Raising a lower bound a few operators at a time: 8 electrons in 7 orbitals of the molecule C=NN=C

The molecule C₂H₄N₂ (SMILES C=NN=C, with its heavy atoms numbered from the left). Bond lengths in Å: C1–N2, N3–C4 1.26. We keep 8 electrons in 7 localized RHF/6-31G orbitals, and freeze the other 22. Filled in the mean field: 1 = σ(N3–C4), 2 = sp(N3), 3 = π(C1–N2), 4 = π(N3–C4). Empty: 5 = π*(C1–N2), 6 = π*(N3–C4), 7 = σ*(N3–C4).

Let a_p and b_p remove an up and a down electron from orbital p, and E_pq = a_p†a_q + b_p†b_q. Then H = Σ h_pq E_pq + ½ Σ (pq|rs) (E_pq E_rs − δ_qr E_ps) is defined by these rounded integrals, with h_pq = h_qp and (pq|rs) = (qp|rs) = (rs|pq). Any others are set to zero. That can drop small repulsion integrals, apart from their mean field, which we add to h. With that and the rounding, this H is only a model of the active space. Energies are in millihartree.
h11 = −4503, h22 = −3747, h33 = −2497, h44 = −3404, h55 = −2238, h66 = −3119, h77 = −2948, h12 = −115, h13 = −36, h15 = −96, h17 = −426, h23 = 178, h24 = −5, h25 = 297, h27 = −41, h34 = −3, h35 = 367, h37 = −68, h46 = −520, h56 = 10, h57 = 4, h67 = 2
(11|11) = 825, (11|22) = 534, (11|33) = 248, (11|44) = 563, (11|55) = 270, (11|66) = 554, (11|77) = 727, (22|22) = 723, (22|33) = 282, (22|44) = 466, (22|55) = 314, (22|66) = 478, (22|77) = 509, (33|33) = 497, (33|44) = 237, (33|55) = 500, (33|66) = 253, (33|77) = 237, (44|44) = 497, (44|55) = 253, (44|66) = 500, (44|77) = 536, (55|55) = 525, (55|66) = 271, (55|77) = 258, (66|66) = 525, (66|77) = 550, (77|77) = 700
(12|12) = 36, (14|14) = 69, (15|15) = 7, (16|16) = 28, (17|17) = 160, (23|23) = 9, (24|24) = 31, (25|25) = 40, (26|26) = 34, (27|27) = 28, (35|35) = 155, (46|46) = 155, (47|47) = 30, (67|67) = 42
(11|12) = −6, (11|13) = −12, (11|15) = 45, (11|17) = 68, (11|23) = −12, (11|25) = −73, (11|27) = 30, (11|35) = −55, (11|37) = 19, (11|46) = 57, (11|57) = 12, (22|12) = 44, (22|13) = 5, (22|15) = 6, (22|17) = 127, (22|23) = −17, (22|25) = −110, (22|35) = −61, (22|37) = 12, (22|46) = 158, (22|57) = 11, (33|12) = −13, (33|13) = 8, (33|15) = −14, (33|17) = 30, (33|23) = −9, (33|25) = 47, (33|27) = −14, (33|35) = −40, (33|37) = −14, (33|46) = 47, (33|57) = 6, (44|12) = 6, (44|15) = 21, (44|17) = 32, (44|23) = −12, (44|25) = −57, (44|27) = 16, (44|35) = −47, (44|37) = 14, (44|46) = 40, (44|57) = 6, (55|12) = −10, (55|13) = 8, (55|15) = −14, (55|17) = 40, (55|23) = −8, (55|25) = 43, (55|27) = −14, (55|35) = −36, (55|37) = −14, (55|46) = 57, (55|57) = 7, (66|12) = 5, (66|15) = 20, (66|17) = 32, (66|23) = −14, (66|25) = −57, (66|27) = 14, (66|35) = −57, (66|37) = 14, (66|46) = 36, (66|57) = 8, (77|13) = −11, (77|15) = 37, (77|17) = 34, (77|23) = −12, (77|25) = −69, (77|27) = 26, (77|35) = −51, (77|37) = 20, (77|46) = 25, (77|57) = 9
(12|15) = −8, (12|17) = 15, (12|25) = −13, (12|27) = 20, (12|46) = 17, (12|57) = −5, (13|17) = 6, (13|35) = −10, (13|46) = 7, (14|16) = 14, (14|24) = 18, (14|26) = 24, (14|67) = 49, (15|25) = −5, (16|24) = 14, (16|26) = 13, (16|47) = 28, (16|67) = 8, (17|25) = −26, (17|27) = −11, (17|35) = −12, (17|37) = −5, (17|46) = 121, (17|57) = 15, (23|35) = 35, (23|46) = −7, (24|26) = 31, (24|45) = −6, (24|47) = 9, (24|56) = −7, (24|67) = 11, (25|35) = 8, (25|37) = −6, (25|46) = −28, (26|45) = −6, (26|47) = 6, (26|56) = −7, (26|67) = 16, (27|46) = −12, (27|57) = −7, (35|46) = −17, (35|57) = −11, (46|57) = 11

E₀ is the lowest energy of this finite-basis H for 8 electrons with total spin 0. ⟨H⟩ is linear in the moments γ_pq = ⟨E_pq⟩ and Γ(pq|rs) = ⟨E_pq E_rs⟩ − δ_qr γ_ps, the spin-free one- and two-electron reduced density matrices (RDMs). As H is real, we can take the state to be real, with γ_pq = γ_qp and Γ(pq|rs) = Γ(rs|pq) = Γ(qp|sr). Minimizing ⟨H⟩ over all values of the moments that meet a chosen set of necessary conditions is a semidefinite program, and gives a lower bound (the variational 2-RDM method, or bootstrap).

Our operators are the excitations E_pq, the triplet excitations M_pq = √6 b_p†a_q, the singlet pairs S_pq = b_q a_p + b_p a_q, the triplet pairs T_pq = √6 a_q a_p, the hole pairs S† and T†, and c_p = √2 a_p and c†. The square roots only clear fractions. Averaging a state over all directions of its spin leaves γ and Γ unchanged, so we always do so, for trial states too. Then γ and Γ determine the averages of our operators' products. Normal ordering gives
⟨E_pq†E_rs⟩ = δ_pr γ_qs + Γ(qp|rs)
⟨M_pq†M_rs⟩ = 3δ_pr γ_qs − Γ(qp|rs) − 2Γ(qs|rp)
⟨S_pq†S_rs⟩ = Γ(pr|qs) + Γ(ps|qr)
⟨T_pq†T_rs⟩ = Γ(pr|qs) − Γ(ps|qr)
For holes, add 2δ_pq w_rs + 2δ_rs w_pq − δ_ps w_rq − δ_rq w_ps to each Γ(pq|rs), where w = δ − γ.

The N-representability conditions that we impose are:
- Sum rules, two for the number of electrons and one for the total spin: Σ γ_pp = 8, Σ_r Γ(pq|rr) = 7γ_pq and Σ_r Γ(pr|rq) = −2γ_pq.
- Box bounds: 0 ≤ γ_pp ≤ 2, 0 ≤ Γ(pp|qq) ≤ 4, and any other γ is within ±1 and Γ within ±2.
- ⟨A†A⟩ ≥ 0 for each single operator A above.
- The square O†O has ⟨O†O⟩ ≥ 0 for every real combination O of the operators in a chosen basis, so that their moment matrix ⟨A†B⟩ is positive semidefinite. It has a block for each type of operator, and the constant 1 counts as type E. Complete blocks give the P (S, T), Q (S†, T†) and G (E, M) conditions.

This H is small enough to diagonalize, so we do that first. To make a trial state, we take the main kets of the exact lowest state, and optimize and round their amplitudes. This trial state, which we don't normalize, gives an upper bound. In its kets, pq creates the singlet pair a_p†b_q† + a_q†b_p†, and pp creates a_p†b_p†.
ψ = 200|11 22 33 44⟩ − 41|11 22 44 55⟩ − 35|11 22 33 66⟩ − 10|22 33 44 77⟩ + 7|11 22 55 66⟩ + 6|11 23 44 55⟩ − 6|17 22 33 46⟩ − 5|11 33 44 55⟩ − 5|11 33 44 66⟩ + 5|14 22 33 67⟩ + 4|11 25 33 46⟩ − 3|11 22 33 77⟩ + 3|22 33 66 77⟩ + 2|11 22 35 46⟩ + 2|11 22 44 57⟩ + 2|11 26 33 45⟩ + 2|11 27 33 46⟩ − 2|11 33 44 77⟩ + 2|17 25 33 44⟩ − 2|22 33 44 66⟩ + 2|22 44 55 77⟩ − |11 23 55 66⟩ + |11 25 37 44⟩ − |12 33 44 77⟩ − |14 22 55 67⟩ + |17 22 46 55⟩ − |17 25 33 66⟩
Its energy is U ≈ −16823.375, and its correlation energy, counted from its first ket, is 93. The orbitals hold 1.99, 1.99, 1.92, 1.93, 0.09, 0.07 and 0.02 electrons, each rounded separately. By the gap we mean U minus the lower bound, and by a gain or loss a rise or fall of the lower bound. We also solve with complete blocks beforehand, and use that bound and E₀ to judge our progress and decide when to stop.

We start with the operators that come nearest to annihilating ψ, those whose ⟨A†A⟩ in ψ is under 0.2 times its average over all states with this number and spin:
Block E: all but the constant, E11, E22, E33, E44, E51, E52, E53, E54, E61, E62, E63, E64, E71, E72, E73 and E74
Block M: all but M51, M52, M53, M54, M61, M62, M63, M64, M71, M72, M73 and M74
Block S: all but S11, S12, S13, S14, S22, S23, S24, S33, S34 and S44
Block S†: all but S55†, S56†, S57†, S66†, S67† and S77†
Block T: all but T12, T13, T14, T23, T24 and T34
Block T†: all but T36†, T37†, T45†, T47†, T56†, T57† and T67†
Block c: c5, c6, c7
Block c†: c1†, c2†, c3†, c4†
The bound is then −19234.

At each step we look for single operators or small groups that would rule out the current minimizer, and shortlist them, mainly by cheap estimates that use ψ. We try each candidate by solving again, and keep the one that raises the bound most per operator. Those that we show or work through are picked afterwards: the winner, and a sample that favours large gains and violations. Choices are made before rounding, and ties or very near ties are broken arbitrarily. Gains, losses and computed bounds follow from the rounded gaps, so a very small gain or loss shows as zero. Moments, matrix entries, weights and other diagnostics are each rounded from unrounded values, so they can disagree in the last digits, or show as zero when small. Numbers are computed in floating point unless they are called proved. Proved bounds are rounded outwards, and the windows between them come from the printed numbers, as do percentages. By the minimizer we mean the optimal moments, taken near their analytic centre if they aren't unique.

In tables, O combines the new operators, and perhaps some already in the basis, so that its square has a negative average at the minimizer.

Steps 1 to 3, showing only what we keep:
step | gap | add | O | ⟨O†O⟩ | in ψ | gain
1 | 2411 | E64 | E17 − E25 + E64 | −6.0 | 1.5 | 927
2 | 1484 | E71 | E27 + E37 − E71 | −6.0 | 2.0 | 515
3 | 969 | S55† | S55† + 0.9 S11† + 0.9 S33† | −12 | 2.6 | 404

The dual solution is a certificate: it writes ⟨H⟩ as the bound plus nonnegative terms, such as weighted squares. A term's slack is its value in ψ, so the slacks add up to the gap and show where the bound, or ψ, falls short. In a tight certificate, an operator's square can therefore have a large weight only if the operator nearly annihilates ψ. A certificate's split into squares isn't unique, so squares that we quote in different places can come from different splits.

Step 4. The gap is 565. We try 26 candidates.
Slack in each block or other part of the certificate, leaving out any that rounds to zero: box bounds 473, E 57, M 11, S 1, S† 20, T† 3.
The off-diagonal moments that lower the minimizer's energy most, relative to ψ, are γ46 = 0.13 (0.00 in ψ; coefficient −1040 in ⟨H⟩, counting every term with this moment), Γ(16|47) = −2 (0.01 in ψ; coefficient 56 in ⟨H⟩) and γ25 = −0.13 (0.00 in ψ; coefficient 594 in ⟨H⟩).
As a check, we then solve for each operator not yet in block E, with these gains: the constant → 1; E11 → 1; E22 → 1; E33 → 3; E44 → 1; E51 → 0; E52 → 35; E53 → 12; E54 → 20; E61 → 199; E62 → 153; E63 → 0; E72 → 51; E73 → 22; E74 → 177.
And for each not yet in block M: M51 → 0; M52 → 19; M53 → 12; M54 → 14; M61 → 165; M62 → 147; M63 → 0; M64 → 149; M71 → 71; M72 → 72; M73 → 0; M74 → 139.
And for each not yet in block S: S11 → 52; S12 → 48; S13 → 0; S14 → 99; S22 → 111; S23 → 1; S24 → 38; S33 → 10; S34 → 0; S44 → 62.
And for each not yet in block T†: T36† → 0; T37† → 0; T45† → 0; T47† → 3; T56† → 13; T57† → 0; T67† → 92.
The best of these is also the best of our candidates. We keep E61, which moves an electron from σ(N3–C4) to π*(N3–C4).

Step 5. The gap is 366. We try 25 candidates, and show 13.
Terms with most slack, taking at most one from each block: 34(2 + Γ(26|26)) has 66; 30(2 + Γ(47|47)) has 59; 28(2 + Γ(27|27)) has 55.
(a) The minimizer has Γ(26|45) = 2 (0.00 in ψ; coefficient −12 in ⟨H⟩) and Γ(26|47) = −2 (−0.02 in ψ; coefficient 12 in ⟨H⟩). For A = E45, B = E62 and C = E47,
⟨A†A⟩ = γ55 + Γ(45|54) = 0.01
⟨A†B⟩ = Γ(26|45) = 2, ⟨B†B⟩ = γ22 + Γ(26|62) = 1.68
⟨A†C⟩ = γ57 + Γ(45|74) = −0.01, ⟨B†C⟩ = Γ(26|47) = −2, ⟨C†C⟩ = γ77 + Γ(47|74) = 0.08
So O = A − B − 0.9C has ⟨O†O⟩ = −5.8, against 1.9 in ψ.
Adding E62 would constrain Γ(26|26), Γ(26|45) and Γ(26|47), whose box-bound terms have slack 66 + 24 + 24 = 114. It gains 107.
(b) The minimizer has Γ(27|27) = −2 (−0.02 in ψ; coefficient 28 in ⟨H⟩), γ22 = 1.84, γ77 = 0.06, Γ(22|77) = 0.06 and Γ(27|72) = −0.03. For O = M27 − 0.7 M72,
⟨O†O⟩ = [3γ77 − 2Γ(22|77) − Γ(27|72)] + 0.49[3γ22 − 2Γ(22|77) − Γ(27|72)] + 4.2Γ(27|27) = 0.09 + 2.66 − 8.40 = −5.65, against 2.8 in ψ.
Adding M72 would constrain Γ(27|27), Γ(25|37) and Γ(26|47), whose box-bound terms have slack 55 + 24 + 24 = 103. It gains 72.
(c) The minimizer has Γ(47|47) = −2 (−0.03 in ψ; coefficient 30 in ⟨H⟩), γ44 = 1.87, Γ(44|44) = 1.75 and Γ(77|77) = 0.00. For O = S44† + 0.6 S77†,
⟨O†O⟩ = [4 − 4γ44 + 2Γ(44|44)] + 0.36[4 − 4γ77 + 2Γ(77|77)] + 2.4Γ(47|47) = 0.02 + 1.35 − 4.80 = −3.43, against 1.5 in ψ.
Adding S77† would constrain Γ(47|47) and Γ(27|27), whose box-bound terms have slack 59 + 55 = 114. It gains 117.
Gains from other candidates: E72 → 51; E74 → 85; M53 → 13; M62 → 102; M64 → 51; S22 → 112; S66† → 82; S67† → 32; T24 → 30; T56† and T67† → 33.
We keep S77†, which puts a singlet pair into σ*(N3–C4).

Step 6. The gap is 248.6. We try 25 candidates, and show 8.
Slack by part: box bounds 138, E 68, M 8, S 1, S† 30, T 1, T† 3.
Terms with most slack: 34(2 + Γ(26|26)) has 66; the square of E17 + 0.76 E46 − 0.69 E25 + 0.49 E64 + … with weight 112 has 34.
Off the diagonal, the energy is lowered most by γ25 = −0.15 (0.00 in ψ; coefficient 594 in ⟨H⟩), Γ(26|26) = −2 (−0.05 in ψ; coefficient 34 in ⟨H⟩) and γ35 = −0.07 (0.00 in ψ; coefficient 734 in ⟨H⟩).
The minimizer has Γ(26|47) = −2 (−0.02 in ψ; coefficient 12 in ⟨H⟩), Γ(22|44) = 3.52, Γ(24|42) = −1.75, Γ(27|46) = 0.01, Γ(66|77) = 0.05 and Γ(67|76) = −0.01. For O = T67 + 0.3 T24,
⟨O†O⟩ = [Γ(66|77) − Γ(67|76)] + 0.09[Γ(22|44) − Γ(24|42)] + 0.6[Γ(26|47) − Γ(27|46)] = 0.06 + 0.47 − 1.21 = −0.68, against 0.49 in ψ.
Adding T24 would constrain Γ(26|45) and Γ(26|47), whose box-bound terms have slack 24 + 24 = 48. It gains 30.6.
Other candidates:
add | O | ⟨O†O⟩ | in ψ | gain
E52 | E37 − 0.7 E52 | −2.0 | 0.91 | 38.0
E54 | E26 − 0.7 E54 | −1.9 | 0.91 | 21.5
E62 | E45 − E62 − 0.9 E47 | −5.8 | 1.9 | 107.9
M62 | M26 − 0.7 M62 | −5.6 | 2.6 | 101.9
M64 | M25 + 0.6 M64 | −3.0 | 2.0 | 49.8
S22 | S66 + 0.7 S22 | −3.8 | 1.9 | 58.5
S66† | S22† + 0.7 S66† | −4.1 | 1.8 | 82.7
We keep E62, which moves an electron from sp(N3) to π*(N3–C4).

Step 7. The gap is 140.7. We try 24 candidates.
Slack by part: box bounds 24, E 73, M 8, S 1, S† 31, T 1, T† 3.
Off the diagonal, the energy is lowered most by γ25 = −0.12 (0.00 in ψ; coefficient 594 in ⟨H⟩), γ35 = −0.07 (0.00 in ψ; coefficient 734 in ⟨H⟩), γ23 = −0.09 (−0.01 in ψ; coefficient 356 in ⟨H⟩) and Γ(35|35) = −0.56 (−0.39 in ψ; coefficient 155 in ⟨H⟩).
As a check, we then solve for each operator not yet in block E, with these gains: the constant → 0.6; E11 → 0.6; E22 → 0.5; E33 → 4.0; E44 → 1.0; E51 → 0.4; E52 → 37.7; E53 → 12.7; E54 → 0.0; E63 → 0.1; E72 → 0.5; E73 → 22.6; E74 → 7.1.
And for each not yet in block M: M51 → 0.1; M52 → 0.4; M53 → 11.3; M54 → 0.1; M61 → 1.9; M62 → 4.4; M63 → 0.0; M64 → 3.6; M71 → 0.1; M72 → 1.4; M73 → 0.0; M74 → 2.0.
And for each not yet in block S: S11 → 1.0; S12 → 0.0; S13 → 0.0; S14 → 3.7; S22 → 4.1; S23 → 1.5; S24 → 0.0; S33 → 14.1; S34 → 0.0; S44 → 6.0.
And for each not yet in block T†: T36† → 1.0; T37† → 0.8; T45† → 0.6; T47† → 3.4; T56† → 0.3; T57† → 0.5; T67† → 0.2.
The best of these is also the best of our candidates. We keep E52, which moves an electron from sp(N3) to π*(C1–N2).

If a square averages to −v at the minimizer, forcing it up to zero should raise the bound by about kv²/2, where k is its stiffness. A new operator often gains more than that, since it allows other squares too. One extra solve gives the stiffness of every square: 1/k = gᵀ(∇²Φ)⁻¹g, where g is the gradient of that average with respect to the independent moments, and Φ = −μ Σ log det is the interior-point solver's barrier, summed over the blocks and scalar inequalities, at the central path's point with μ = gap/200. These estimates can be a poor guide, so we leave them out at steps where box bounds account for much of the gap.

Step 8. The gap is 103.0. We try 29 candidates, and show 8.
Slack by part: E 62, M 6, S 4, S† 27, T 1, T† 3.
Terms with most slack: the square of E17 + 0.75 E46 + 0.43 E64 − 0.36 E55 + … with weight 136 has 24; the square of S33† + 0.42 S55† + 0.3 S22† − 0.18 S35† + … with weight 86 has 14.
(a) The minimizer has Γ(46|46) = −0.49 (−0.34 in ψ; coefficient 155 in ⟨H⟩), Γ(66|66) = 0.00 (0.06 in ψ) and Γ(44|44) = 1.75. For O = S66 + 0.3 S44,
⟨O†O⟩ = 2Γ(66|66) + 0.18Γ(44|44) + 1.2Γ(46|46) = 0.00 + 0.32 − 0.59 = −0.27, against 0.063 in ψ.
Adding S44 would give the enlarged matrix the lowest eigenvalue −0.34, whose eigenvector's square has stiffness 120, which suggests a gain of 6.9. It gains 9.1.
(b) The minimizer has Γ(26|26) = −0.46 (−0.05 in ψ; coefficient 34 in ⟨H⟩), Γ(22|22) = 1.76 (1.99 in ψ), γ22 = 1.87, γ44 = 1.85, γ66 = 0.26 and Γ(24|24) = 0.01. For O = S22† + S44† + 0.6 S66†,
⟨O†O⟩ = [4 − 4γ22 + 2Γ(22|22)] + [4 − 4γ44 + 2Γ(44|44)] + 0.36[4 − 4γ66 + 2Γ(66|66)] + 4Γ(24|24) + 2.4Γ(26|26) + 2.4Γ(46|46) = 0.04 + 0.10 + 1.07 + 0.04 − 1.10 − 1.18 = −1.03, against 0.62 in ψ.
Adding S66† would give eigenvalue −0.51 and stiffness 91, so we expect 12. It gains 20.3.
(c) The minimizer has Γ(22|66) = 0.35 (0.14 in ψ), γ66 = 0.265 and Γ(26|62) = −0.12. For O = M26 − 0.3 M62,
⟨O†O⟩ = [3γ66 − 2Γ(22|66) − Γ(26|62)] + 0.09[3γ22 − 2Γ(22|66) − Γ(26|62)] + 1.8Γ(26|26) = 0.215 + 0.453 − 0.828 = −0.160, against 0.44 in ψ.
Adding M62 would give eigenvalue −0.27 and stiffness 41, so we expect 1.5. It gains 4.7.
Gains from other candidates: E53 → 15.6; E74 → 7.6; M74 → 2.4; S22 and S44 → 15.2; S33 → 16.4.
We keep S66†, which puts a singlet pair into π*(N3–C4). To see why S44† and S66† go together, note that S44†|11 22 33 66⟩ = S66†|11 22 33 44⟩. These kets have amplitudes −35 and 200 in ψ, so they cancel in S44† + 0.17 S66†. Its square averages to 0.0014 in ψ, against 0.12 for S44† alone. The new certificate has S66† in the square of S44† + 0.58 S22† + 0.4 S12† + 0.26 S66† + …, with weight 50, and its cross terms with S66† supply 31 of the coefficient 34 of Γ(26|26) in ⟨H⟩.

Step 9. The gap is 82.7. We try 29 candidates, and show 8.
(a) The minimizer has Γ(35|35) = −0.55 (−0.39 in ψ; coefficient 155 in ⟨H⟩), Γ(55|55) = 0.03 (0.08 in ψ) and Γ(33|33) = 1.74. For O = S55 + 0.3 S33,
⟨O†O⟩ = 2Γ(55|55) + 0.18Γ(33|33) + 1.2Γ(35|35) = 0.06 + 0.31 − 0.66 = −0.29, against 0.045 in ψ.
Adding S33 would give eigenvalue −0.29 and stiffness 110, so we expect 4.6. It gains 15.6.
(b) The minimizer has γ66 = 0.20 (0.07 in ψ). For A = T16† and B = T47†,
⟨A†A⟩ = 6 − 3γ11 − 3γ66 + Γ(11|66) − Γ(16|61) = 0.007
⟨A†B⟩ = Γ(14|67) − Γ(17|64) = −0.128, ⟨B†B⟩ = 6 − 3γ44 − 3γ77 + Γ(44|77) − Γ(47|74) = 0.26
So O = A + 0.4B has ⟨O†O⟩ = −0.054, against 0.0064 in ψ.
Adding T47† would give eigenvalue −0.055 and stiffness 810, so we expect 1.2. It gains 1.7.
(c) The minimizer has Γ(16|47) = −0.31 (0.01 in ψ; coefficient 56 in ⟨H⟩), Γ(17|46) = −0.256 (−0.16 in ψ; coefficient 242 in ⟨H⟩), Γ(44|77) = 0.045 (0.020 in ψ), γ11 = 1.96, γ77 = 0.049, Γ(11|66) = 0.32, Γ(16|61) = −0.16 and Γ(47|74) = 0.009. For O = M47 − 0.2 M61,
⟨O†O⟩ = [3γ77 − 2Γ(44|77) − Γ(47|74)] + 0.04[3γ11 − 2Γ(11|66) − Γ(16|61)] + 0.4[Γ(16|47) + 2Γ(17|46)] = 0.048 + 0.216 − 0.329 = −0.065, against 0.12 in ψ.
Adding M61 would give eigenvalue −0.094 and stiffness 150, so we expect 0.7. It gains 1.5.
Gains from other candidates: E33 → 1.5; E53 → 13.9; M62 → 1.4; M73 → 0.0; S67† → 15.4.
We keep S33, which takes a singlet pair from π(C1–N2). Note that S55|11 22 44 55⟩ = S33|11 22 33 44⟩. These kets have amplitudes −41 and 200 in ψ, so they cancel in S55 + 0.2 S33. Its square averages to 0.010 in ψ, against 0.17 for S55 alone. The new certificate has S33 in the square of S55 + 0.41 S25 + 0.26 S33 + 0.2 S35 + …, with weight 68, and its cross terms with S33 supply 72 of the coefficient 155 of Γ(35|35) in ⟨H⟩.

Step 10. The gap is 67.1. We try 28 candidates, and show 10.
Slack by part: E 39, M 10, S 4, S† 12, T 1, T† 1.
Terms with most slack: the square of E17 + 0.6 E46 + 0.31 E64 − 0.24 E35 + … with weight 252 has 17; the square of S22† + 0.75 S11† + 0.7 S44† + 0.42 S33† + … with weight 44 has 5.
(a) The minimizer has Γ(17|35) = 0.45 (0.00 in ψ; coefficient −24 in ⟨H⟩) and Γ(35|46) = 0.40 (0.04 in ψ; coefficient −34 in ⟨H⟩). For A = E17, B = E46, C = E53 and D = E64,
⟨A†A⟩ = γ77 + Γ(17|71) = 0.05
⟨A†B⟩ = Γ(17|64) = 0.07, ⟨B†B⟩ = γ66 + Γ(46|64) = 0.11
⟨A†C⟩ = Γ(17|35) = 0.45, ⟨B†C⟩ = Γ(35|46) = 0.40, ⟨C†C⟩ = γ33 + Γ(35|53) = 1.75
⟨A†D⟩ = Γ(17|46) = −0.25, ⟨B†D⟩ = Γ(46|46) = −0.34, ⟨C†D⟩ = Γ(35|64) = −0.14, ⟨D†D⟩ = γ44 + Γ(46|64) = 1.82
So O = A + 0.6B − 0.4C + 0.2D has ⟨O†O⟩ = −0.18, against 0.31 in ψ.
Adding E53 would give eigenvalue −0.23 and stiffness 280, so we expect 7.4. It gains 13.0.
(b) The minimizer has Γ(16|47) = −0.31 (0.01 in ψ; coefficient 56 in ⟨H⟩) and Γ(11|44) = 3.70 (3.84 in ψ). For A = S14† and B = S67†,
⟨A†A⟩ = 2 − γ11 − γ44 + Γ(11|44) + Γ(14|41) = 0.00
⟨A†B⟩ = Γ(16|47) + Γ(17|46) = −0.56, ⟨B†B⟩ = 2 − γ66 − γ77 + Γ(66|77) + Γ(67|76) = 1.80
So O = A + 0.3B has ⟨O†O⟩ = −0.17, against 0.093 in ψ.
Adding S67† would give eigenvalue −0.16 and stiffness 430, so we expect 5.5. It gains 15.3.
Gains from other candidates: E44 → 0.5; M51 → 0.0; M62 → 0.7; M64 → 5.1; S11 → 0.8; S14 → 6.1; S23 → 2.4; S56† → 2.2.
We keep S67†, which puts a singlet pair into π*(N3–C4) and σ*(N3–C4). Note that S14†|14 22 33 67⟩ = −2 S67†|11 22 33 44⟩ and S14†|17 22 33 46⟩ = S67†|11 22 33 44⟩. In ψ, |14 22 33 67⟩, |17 22 33 46⟩ and |11 22 33 44⟩ have amplitudes 5, −6 and 200, so they cancel in S14† + 0.08 S67†. Its square averages to 0.00023 in ψ, against 0.013 for S14† alone. The new certificate has S67† in the square of S14† + 0.12 S67† + 0.08 S24† + 0.06 S26† + …, with weight 220, and its cross terms with S67† supply all of the coefficient 56 of Γ(16|47) in ⟨H⟩.

Step 11. The gap is 51.8. We try 29 candidates, and show 10.
(a) The minimizer has Γ(17|35) = 0.41 (0.00 in ψ; coefficient −24 in ⟨H⟩) and Γ(35|46) = 0.41 (0.04 in ψ; coefficient −34 in ⟨H⟩). For A = E17, B = E46, C = E53 and D = E64,
⟨A†A⟩ = γ77 + Γ(17|71) = 0.03
⟨A†B⟩ = Γ(17|64) = 0.06, ⟨B†B⟩ = γ66 + Γ(46|64) = 0.11
⟨A†C⟩ = Γ(17|35) = 0.41, ⟨B†C⟩ = Γ(35|46) = 0.41, ⟨C†C⟩ = γ33 + Γ(35|53) = 1.77
⟨A†D⟩ = Γ(17|46) = −0.19, ⟨B†D⟩ = Γ(46|46) = −0.37, ⟨C†D⟩ = Γ(35|64) = −0.13, ⟨D†D⟩ = γ44 + Γ(46|64) = 1.84
So O = A + 0.8B − 0.4C + 0.2D has ⟨O†O⟩ = −0.21, against 0.32 in ψ.
Adding E53 would give eigenvalue −0.22 and stiffness 460, so we expect 11. It gains 13.7.
(b) The minimizer has Γ(26|45) = 0.31 (0.00 in ψ; coefficient −12 in ⟨H⟩) and Γ(22|44) = 3.68 (3.85 in ψ). For A = S24† and B = S56†,
⟨A†A⟩ = 2 − γ22 − γ44 + Γ(22|44) + Γ(24|42) = 0.02
⟨A†B⟩ = Γ(25|46) + Γ(26|45) = 0.49, ⟨B†B⟩ = 2 − γ55 − γ66 + Γ(55|66) + Γ(56|65) = 1.83
So O = A − 0.3B has ⟨O†O⟩ = −0.11, against 0.13 in ψ.
Adding S56† would give eigenvalue −0.19 and stiffness 1.0, so we expect less than 0.1. It gains 2.9.
Gains from other candidates: M52, M53 and M64 → 2.8; M53 → 0.2; M53, M64 and M71 → 1.4; M62 → 0.5; M73 → 0.0; S44 → 4.1; T37† → 0.4; T67† → 0.2.
We keep E53, which moves an electron from π(C1–N2) to π*(C1–N2).

Step 12. The gap is 38.1. We try 29 candidates, and show 6.
Off the diagonal, the energy is lowered most by Γ(11|25) = 0.17 (0.00 in ψ; coefficient −146 in ⟨H⟩), Γ(25|44) = 0.20 (0.00 in ψ; coefficient −114 in ⟨H⟩), Γ(22|25) = 0.09 (0.00 in ψ; coefficient −220 in ⟨H⟩) and Γ(17|22) = −0.08 (0.00 in ψ; coefficient 254 in ⟨H⟩).
add | lowest eigenvector of the enlarged matrix | eigenvalue −v | eigenvector's square in ψ | k | kv²/2 | gain
E11, E33 | 0.6 E55 + 0.5 E33 − 0.5 E11 − 0.3 E66 + … | −0.13 | 0.017 | 590 | 5.0 | 16.6
E11, E33, E44 | 0.6 E55 + 0.5 E33 − 0.4 E66 − 0.3 E44 + … | −0.16 | 0.005 | 410 | 5.2 | 19.4
M62 | 0.8 M45 + 0.4 M47 − 0.3 M43 + 0.09 M62 + … | −0.034 | 0.060 | 370 | 0.2 | 0.3
M64 | 0.7 M25 − 0.4 M46 − 0.3 M37 + 0.2 M64 + … | −0.11 | 0.075 | 9.0 | 0.1 | 0.7
S44 | 0.9 S66 + 0.4 S77 + 0.2 S44 − 0.05 S46 + … | −0.14 | 0.012 | 330 | 3.2 | 3.5
T47† | 0.9 T16† + 0.4 T47† − 0.2 T24† − 0.09 T26† + … | −0.056 | 0.0061 | 1100 | 1.7 | 2.3
We keep E11 and E33. The sum E11 + E77 counts the electrons in σ(N3–C4) and σ*(N3–C4) together, and that number fluctuates much less than its parts: its variance is 0.0022 in ψ, against 0.020 for E11 alone. The new certificate has E11 in the square of E55 − 0.95 E77 − 0.86 E11 + 0.85 E33 + …, with weight 91.

Step 13. The gap is 21.50. We try 26 candidates, and show 13.
Terms with most slack: the square of S11† + 0.73 S22† + 0.66 S44† − 0.24 S25† + … with weight 76 has 2.9; the square of E17 + 0.85 E46 − 0.49 E25 − 0.35 E55 + … with weight 138 has 2.8; the square of M11 + 0.52 M77 + 0.41 M44 − 0.3 M12 + … with weight 96 has 1.2.
(a) The minimizer has Γ(55|66) = 0.11 (0.01 in ψ). For A = E66, B = E33, C = E44 and D = E55,
⟨A†A⟩ = γ66 + Γ(66|66) = 0.166
⟨A†B⟩ = Γ(33|66) = 0.115, ⟨B†B⟩ = γ33 + Γ(33|33) = 3.800
⟨A†C⟩ = Γ(44|66) = 0.017, ⟨B†C⟩ = Γ(33|44) = 3.710, ⟨C†C⟩ = γ44 + Γ(44|44) = 3.810
⟨A†D⟩ = Γ(55|66) = 0.112, ⟨B†D⟩ = Γ(33|55) = 0.038, ⟨C†D⟩ = Γ(44|55) = 0.147, ⟨D†D⟩ = γ55 + Γ(55|55) = 0.204
So O = A − 0.9B + 0.9C − 0.9D has ⟨O†O⟩ = −0.069, against 0.0090 in ψ.
Adding E44 would give eigenvalue −0.038 and stiffness 1500, so we expect 1.1. It gains 2.82.
(b) The minimizer has Γ(26|45) = 0.29 (0.00 in ψ; coefficient −12 in ⟨H⟩) and Γ(25|25) = −0.14 (−0.05 in ψ; coefficient 40 in ⟨H⟩). For A = M25, B = M52 and C = M64,
⟨A†A⟩ = 3γ55 − 2Γ(22|55) − Γ(25|52) = 0.063
⟨A†B⟩ = −3Γ(25|25) = 0.41, ⟨B†B⟩ = 3γ22 − 2Γ(22|55) − Γ(25|52) = 5.63
⟨A†C⟩ = −Γ(25|46) − 2Γ(26|45) = −0.70, ⟨B†C⟩ = −2Γ(24|65) − Γ(25|64) = −0.02, ⟨C†C⟩ = 3γ44 − 2Γ(44|66) − Γ(46|64) = 5.71
So O = A − 0.1B + 0.1C has ⟨O†O⟩ = −0.045, against 0.086 in ψ.
Adding M52 and M64 would give eigenvalue −0.21 and stiffness 11, so we expect 0.24. They gain 1.49, and separately they gain 0.18 and 0.88.
Gains from other candidates: the constant → 1.86; M52 → 0.18; M52, M53 and M64 → 2.14; M53 → 0.37; M64 → 0.88; S11 → 0.17; S22 → 0.76; S24 → 0.04; S44 → 1.07; S56† → 2.48; T36† → 0.43.
We keep E44, which counts the electrons in π(N3–C4). The sum E44 + E66 counts the electrons in π(N3–C4) and π*(N3–C4) together, and that number fluctuates much less than its parts: its variance is 0.0035 in ψ, against 0.12 for E44 alone. The new certificate has E44 in the square of E55 + 0.94 E33 + 0.82 E17 − 0.67 E44 − 0.63 E66 + …, with weight 49.

Steps 14 to 22, showing only what we keep:
step | gap | add | O | ⟨O†O⟩ | in ψ | gain
14 | 18.68 | S56† | S24† − 0.2 S56† | −0.10 | 0.054 | 2.94
15 | 15.74 | 1 | E77 + 0.94 E11 − 0.9 E46 − 0.17 E64 − 0.07 E71 − 1.9 | −0.0035 | 0.0071 | 1.58
16 | 14.16 | E73 | E25 + 0.5 E17 − 0.1 E73 | −0.0087 | 0.018 | 1.05
17 | 13.11 | E74 | E47 + 0.07 E74 | −0.0067 | 0.0066 | 1.05
18 | 12.06 | E72 | E27 − 0.5 E46 − 0.1 E64 + 0.07 E72 − 0.06 E71 | −0.0065 | 0.0077 | 1.02
19 | 11.04 | M64, M71 | M17 + 0.8 M46 − 0.2 M64 − 0.1 M71 | −0.046 | 0.014 | 1.31
20 | 9.73 | E51 | E55 − E77 − 0.92 E11 + 0.92 E33 + 0.2 E32 − 0.07 E51 | −0.0051 | 0.016 | 0.77
21 | 8.96 | S44 | S66 + S77 + 0.2 S44 | −0.062 | 0.020 | 0.60
22 | 8.36 | S11, S22 | S77 + 0.8 S66 + 0.2 S44 + 0.1 S11 + 0.07 S22 | −0.030 | 0.024 | 0.90

With 25 operators added, the bound is −16830.84 and the gap is 7.46. We stop here, because little is left to gain in this way.

To judge what completing one block would gain, we can add up kv²/2 over the negative eigenvectors that it would have at the last minimizer:
block | lowest eigenvalue | Σ kv²/2 | gain
E | −0.0034 | 0.01 | 0.07
M | −0.064 | 0.17 | 0.55
S | −0.014 | 0.32 | 0.50
S† | −0.0062 | 0.05 | 0.09
T | 0.0012 | 0 | 0.00
T† | −0.0067 | 0.07 | 0.16
Completing every block, which gives all of P, Q and G, would leave a gap of 6.32. Adding the T1 and T2 conditions as well, ⟨O†O + OO†⟩ ≥ 0 for every cubic O, would leave 1.682.

A cheaper search takes the candidate with the highest score per operator at each step, without trying the others. Let −v be the lowest eigenvalue that the candidate's block would have at the minimizer, and s the average in ψ of that eigenvector's square. To offset the factors √6, we divide the violations in blocks M, T and T† by 3 before comparing them. From the same start, each score picks up to 13 operators, and stops sooner if it finds no candidate that fits. These are its picks, and the gap after each:
By the violation v: S55† → 1995; S77† → 1522; S66† → 1088; S56† → 1038; S67† → 819; E64 → 258.8; S57† → 258.6; E53 → 179.1; E52 → 71.6; S33 → 56.5; S44 → 54.0; E71 → 32.5; S23 → 30.5.
By the relative violation v/(v + s): S12 → 2290; E64 → 1368; T47† → 1366; S55† → 981; S13 → 958; S33 → 948; T36† → 947; S77† → 549; E62 → 439; S44 → 434; S14 → 325; E52 → 189.8; M64 → 189.3.
By their product v²/(v + s): S55† → 1995; S77† → 1522; S66† → 1088; S56† → 1038; S67† → 819; E64 → 258.8; S57† → 258.6; E53 → 179.1; E52 → 71.6; S33 → 56.5; S44 → 54.0; E11 and E33 → 34.5.
The search above left 21.50 after 13 operators.

The sum-of-squares certificate for the conditions that we chose, rounded to rational numbers and verified in exact arithmetic, proves E₀ ≥ −16830.84. These are some of its main squares:
weight | operator | slack
621 | E17 + 0.23 E46 + 0.13 E64 + 0.47 + … | 0.8
193 | E46 − 0.35 E77 − 0.31 E11 + 1.5 + … | 0.6
184 | E35 + 0.21 E53 + 0.08 E55 + 0.07 E33 + … | 0.2
162 | E77 + 0.95 E11 − 0.54 E55 − 1.23 + … | 0.7
101 | M17 + 0.29 M46 + 0.19 M77 + 0.15 M11 + … | 0.2
72 | S33† + 0.21 S25† + 0.21 S55† − 0.16 S23† + … | 0.1
Note that E17|17 22 33 46⟩ = 2 E64|11 22 33 44⟩ and E17|14 22 33 67⟩ = −E64|11 22 33 44⟩. In ψ, |17 22 33 46⟩, |14 22 33 67⟩ and |11 22 33 44⟩ have amplitudes −6, 5 and 200, so they cancel in E17 + 0.085 E64. Its square averages to 0.0059 in ψ, against 0.020 for E17 alone.

With the trial state, we have proved −16830.84 ≤ E₀ ≤ −16823.37, a window of 7.47, or 8.0% of ψ's correlation energy. Our earlier diagonalization gave E₀ ≈ −16824.90, so the lower bound is off by 5.94 and the upper by 1.53.